TM gap above band 2 of a hexagonal photonic crystal of round rods, with plane group p6mm

Light in the plane of an infinite crystal obeys −∇²E = (2πν)² εE, for the field perpendicular to the plane, where ν is 1 over the vacuum wavelength. The cell is spanned by two unit vectors 120° apart. With centres in fractional coordinates, ε = 12 in discs of radius 0.18 centred at (1/3, 2/3) and (2/3, 1/3); and ε = 1 elsewhere. Bound max ν₂(k) and min ν₃(k) over the Brillouin zone.

Bounds, including that on |k|, are rounded outwards (lower ones down, upper ones up). So are the percentages that bound gap/midgap, which come from the printed bounds on ν.

Wave vectors are listed in the reciprocal basis, so exp(2πi G·r) is periodic for integers G = (h, j), and |G|² = (4/3)[h² + hj + j²]. The discs fill f = 2×π×0.18²/(√3/2) ≈ 0.2351 of the cell. So ε has mean 3.586 and Fourier coefficients 11 × f F S, where F = 2J₁(x)/x at x = 2π|G| × radius, and S is the mean of exp(−2πi G·r) over the centres. These are the first few, with each entry calculated from unrounded values:

G | G² | x | F | S | coefficient
(1, 0) | 4/3 | 1.31 | 0.801 | −0.5 | −1.036
(1, 1) | 4 | 2.26 | 0.483 | 1 | 1.249
(2, 0) | 16/3 | 2.61 | 0.358 | −0.5 | −0.463
(2, 1) | 28/3 | 3.46 | 0.090 | −0.5 | −0.117
(3, 0) | 12 | 3.92 | −0.017 | 1 | −0.045
(2, 2) | 16 | 4.52 | −0.105 | 1 | −0.271
(3, 1) | 52/3 | 4.71 | −0.119 | −0.5 | 0.154

Write [g] for a function's matrix in the kept plane waves. Ritz's method, with [ε], gives upper bounds. By Cauchy–Schwarz, multiplication by a positive g is at least the operator that is [1/g]⁻¹ on those waves and 0 on the rest. Apply that to g = c − ε, with a constant c > 12. The omitted waves then decouple and see ε = c. So replacing [ε] by c − [1/g]⁻¹ gives lower bounds, so long as each omitted wave has |k + G|² ≥ cν².

For example, at k = (1/2, 0) keep the two waves with |k + G|² = 1/3, the next having 1. The better standing wave puts 0.2351 + 0.0942 of its square in the discs, so its Ritz value is ν² ≈ (1/3)/(0.3293×12 + 0.6707×1), and ν₁ ≤ 0.269. For ν = 0.22, c ≈ 20.66, and the replacement's larger eigenvalue is c − 1/(0.3293×0.11547 + 0.6707×0.050865) ≈ 6.798, at most |k|²/ν² ≈ 6.887. So ν₁ ≥ 0.22 there.

Symmetry and time reversal leave 1/12 of the zone, a triangle with corners Γ = (0, 0), M = (1/2, 0) and K = (1/3, 1/3). There |k| ≤ 0.66667, so c = (least omitted |G| − 0.66667)²/0.62², rounded down, serves up to ν = 0.62. Where a coarse search puts the edges:

waves | next G² | c | ν₂ at Γ | ν₃ at K | time
13 | 16/3 | 7.02 | ≤ 0.394, no lower bound | ≤ 0.506, no lower bound | 3 ms
43 | 52/3 | 31.8 | [0.3765, 0.3823] | [0.469, 0.483] | 8 ms
121 | 48 | 101 | [0.38101, 0.38184] | [0.4791, 0.4812] | 21 ms
349 | 388/3 | 298 | [0.38161, 0.38176] | [0.48052, 0.48093] | 0.2 s

With 349 waves, the symmetry points and corners have:

k | vacuum ν² | ν₂ | ν₃
Γ | 0, 4/3 (×6) | [0.381, 0.382] | [0.580, 0.581]
M | 1/3 (×2), 1 (×2) | [0.300, 0.301] | [0.531, 0.533]
K | 4/9 (×3) | [0.287, 0.288] | [0.480, 0.481]

The quadratic form is convex in k. So on a triangle, the top Ritz value in the centre's two lowest states is greatest at a corner, and bounds ν₂ from above. Five triangles give ν₂ ≤ 0.3861:

corners | its ν there
Γ, (1/8, 0), (1/12, 1/12) | 0.3861, 0.3769, 0.3759
(1/12, 1/12), (1/4, 0), (1/6, 1/6) | 0.3772, 0.3616, 0.3543
(1/8, 0), (1/4, 0), (1/12, 1/12) | 0.3769, 0.3617, 0.3759
(1/6, 1/6), M, K | 0.3642, 0.3138, 0.3105
(1/4, 0), M, (1/6, 1/6) | 0.3618, 0.3096, 0.3614

For ν₃, take the lower-bound form, replace it by its tangent in k at the centre, and add a large penalty, of rank two, on its own two lowest states there. The least eigenvalue is then at most ν₃², and concave in k, so it's least at a corner. Five triangles give ν₃ ≥ 0.4639:

corners | its ν there
Γ, M, (1/6, 1/6) | 0.5486, 0.4812, 0.5321
(1/6, 1/6), (1/3, 1/12), (1/4, 1/4) | 0.5339, 0.5219, 0.4940
(1/4, 1/4), (1/3, 1/12), K | 0.4965, 0.5171, 0.4649
(1/3, 1/12), (5/12, 1/6), K | 0.5174, 0.4973, 0.4639
(1/3, 1/12), M, (5/12, 1/6) | 0.5227, 0.5282, 0.4948

Now bisect the worst cell repeatedly, each half keeping its parent's bound if that is better.

triangles | max ν₂ ≤ | min ν₃ ≥ | gap/midgap ≥ | time
1 + 1 | 0.4379 | 0.4268 | not proved | 94 ms
5 + 5 | 0.3861 | 0.4639 | 18.3% | 0.5 s
20 + 20 | 0.3818 | 0.4803 | 22.8% | 2.3 s
20 + 80 | 0.3818 | 0.4805 | 22.8% | 6.6 s

So 0.3818 < ν < 0.4805 has no TM mode. Conversely ν₂ ≥ 0.38161 at Γ and ν₃ ≤ 0.48093 at K, which encloses both edges and limits the ratio to 23.1%. Before rounding, the cutoff's uncertainty in those two levels makes up nearly all of the enclosures' combined width. Those two Ritz states hold 98% and 67% of their electric energy where ε = 12.

With 151 waves and other sizes:

radius | max ν₂ | min ν₃
0.15 | [0.413, 0.415] | [0.549, 0.553]
0.17 | [0.390, 0.392] | [0.501, 0.505]
0.19 | [0.372, 0.374] | [0.456, 0.459]
0.21 | [0.360, 0.361] | [0.415, 0.418]

Raising ε anywhere lowers every frequency, so 0.392 < ν < 0.456 stays free of TM modes even if each radius errs independently by up to 0.01.